Enclosing the natural occupation numbers of triplet SeS

SeS has a bond of 2.05 Å, with z pointing from Se to S. Ĥ is the Coulomb Hamiltonian of 12 electrons (38 more are frozen) in 8 orbitals: 10σ² 11σ² 12σ² 5π⁴ 6π² of Hartree–Fock (ROHF) in cc-pVTZ, and the virtual combination closest to the STO-3G space. Its rounded integrals define a finite-basis problem, not the continuum one. Energies are in mEh, with totals counted from E(ROHF) = −2797.430 Eh. The spin-averaged Fock levels are 10σ −1027 (53% on S), 11σ −785 (53% on Se), 12σ −486, 5π −441 (54% on S), 6π −184 (55% on Se) and 13σ 258 (51% on S). Percentages are uncertified weights of orbitals on atoms and, below, of vectors in excitations i → a of the ROHF determinant (only the largest are listed).

ψ is the lowest of 96 ³A₂ states (in C₂v), and n₁ ≥ … ≥ n₈ are the eigenvalues of its spin-summed one-electron density matrix. Given sharp floors L under its energy and β under the next level, bound them from the energies E and occupations of trial states φ: Ritz vectors in the Hartree–Fock determinant's Krylov spaces. Bounds are rounded outwards. Widths are taken from the printed bounds; other table entries, intermediate steps and diagnostics use unrounded values.

The margin (±) from Weyl's inequality is rounded up.

The second ³A₂ level (98% 5π → 6π), rounded down, is β = 57. A verified Cholesky factorization of Ĥ − β plus a rank-one term proves that only ψ lies below it (this step needs the whole matrix, and is not timed below). A converged Temple bound gives L ≈ −46.889. By Eckart, the angle between φ and ψ has sin²θ ≤ (E − L)/(β − L). Half of any orbital's occupation is a probability, sin²α, and no measurement separates two states by more than their angle, so α moves by at most θ. By min–max this holds for each n_k.

Krylov 4 lies 0.79664 above L, so θ ≤ arcsin √(0.79664/103.889) ≈ 0.08769. Its n₈ = 0.0468 has α = 0.1535, so ψ's lies between 2 sin²(0.1535 − θ) and 2 sin²(0.1535 + θ), in [0.008, 0.115]. Its n₅ = 1.9586 has α = 1.4264, so ψ's lies between 2 sin²(1.4264 − θ) and 2 sin²(1.4264 + θ), in [1.894, 1.994]. Weyl's inequality with the trace distance gives only n₈ = 0.0468 ± 0.176, which does not even prove it positive. The last column divides by the uncertified true n₈ = 0.0415.
φ | dimension | ms to find φ | E − L | θ ≤ | true θ (uncertified) | n₅ of φ | of ψ | n₈ of φ | of ψ | width/n₈
ROHF | 1 | <0.1 | 46.9 | 0.737 | 0.24 | 2 | [1.097, 2] | 0 | [0, 0.903] | 22
Krylov 2 | 2 | 0.6 | 7.39 | 0.271 | 0.12 | 1.9677 | [1.700, 2] | 0.0410 | [0, 0.324] | 7.8
Krylov 4 | 4 | 0.9 | 0.797 | 0.0877 | 0.051 | 1.9586 | [1.894, 1.994] | 0.0468 | [0.008, 0.115] | 2.6
Krylov 6 | 6 | 1 | 0.0759 | 0.0271 | 0.014 | 1.9631 | [1.947, 1.977] | 0.0415 | [0.027, 0.059] | 0.77
Krylov 8 | 8 | 2 | 0.00937 | 0.00950 | 0.0067 | 1.9622 | [1.956, 1.968] | 0.0414 | [0.036, 0.048] | 0.29
Krylov 12 | 12 | 2 | 3.68×10⁻⁵ | 0.000596 | 0.00023 | 1.9624 | [1.96204, 1.96270] | 0.0415 | [0.04112, 0.04180] | 0.016

With Krylov 12's θ ≤ 0.000596:
occupation | φ's natural orbital | in φ | α | in ψ
n₁ | 94% 10σ | 1.99895 | 1.54792 | [1.99889, 1.99901]
n₂ | 99% 11σ | 1.99705 | 1.53236 | [1.99695, 1.99714]
n₃ | 94% 12σ | 1.96395 | 1.43613 | [1.96362, 1.96427]
n₄, n₅ | 100% 5π | 1.96237 | 1.43320 | [1.96204, 1.96270]
n₆, n₇ | 100% 6π | 1.03692 | 0.80386 | [1.0357, 1.0382]
n₈ | 100% 13σ | 0.04146 | 0.14448 | [0.04112, 0.04180]

Between 0.02 and 1.98, a common rule for choosing active orbitals, lie n₃ to n₈, and provably no others. Lowering L by 0.1 would widen n₈ to [0.025, 0.061], by 1 to [0.004, 0.116] and by 10 to [0, 0.372].

Varying Se–S, with new orbitals, Krylov 12 gives:
Se–S | E − L | β − L | θ ≤ | n₅ of φ | of ψ | n₈ of φ | of ψ
2.05 Å | 3.68×10⁻⁵ | 104 | 0.000596 | 1.9624 (5π) | [1.96204, 1.96270] | 0.0415 (13σ) | [0.04112, 0.04180]
2.40 Å | 0.000985 | 51 | 0.00439 | 1.9182 (5π) | [1.9146, 1.9217] | 0.0831 (13σ) | [0.0796, 0.0867]
2.80 Å | 0.00208 | 19 | 0.0105 | 1.8285 (12σ) | [1.816, 1.841] | 0.1786 (13σ) | [0.166, 0.191]
3.30 Å | 0.0334 | 3 | 0.0983 | 1.5668 (12σ) | [1.395, 1.717] | 0.4382 (13σ) | [0.287, 0.611]

So n₈ rises at each step from 2.05 Å to 3.30 Å.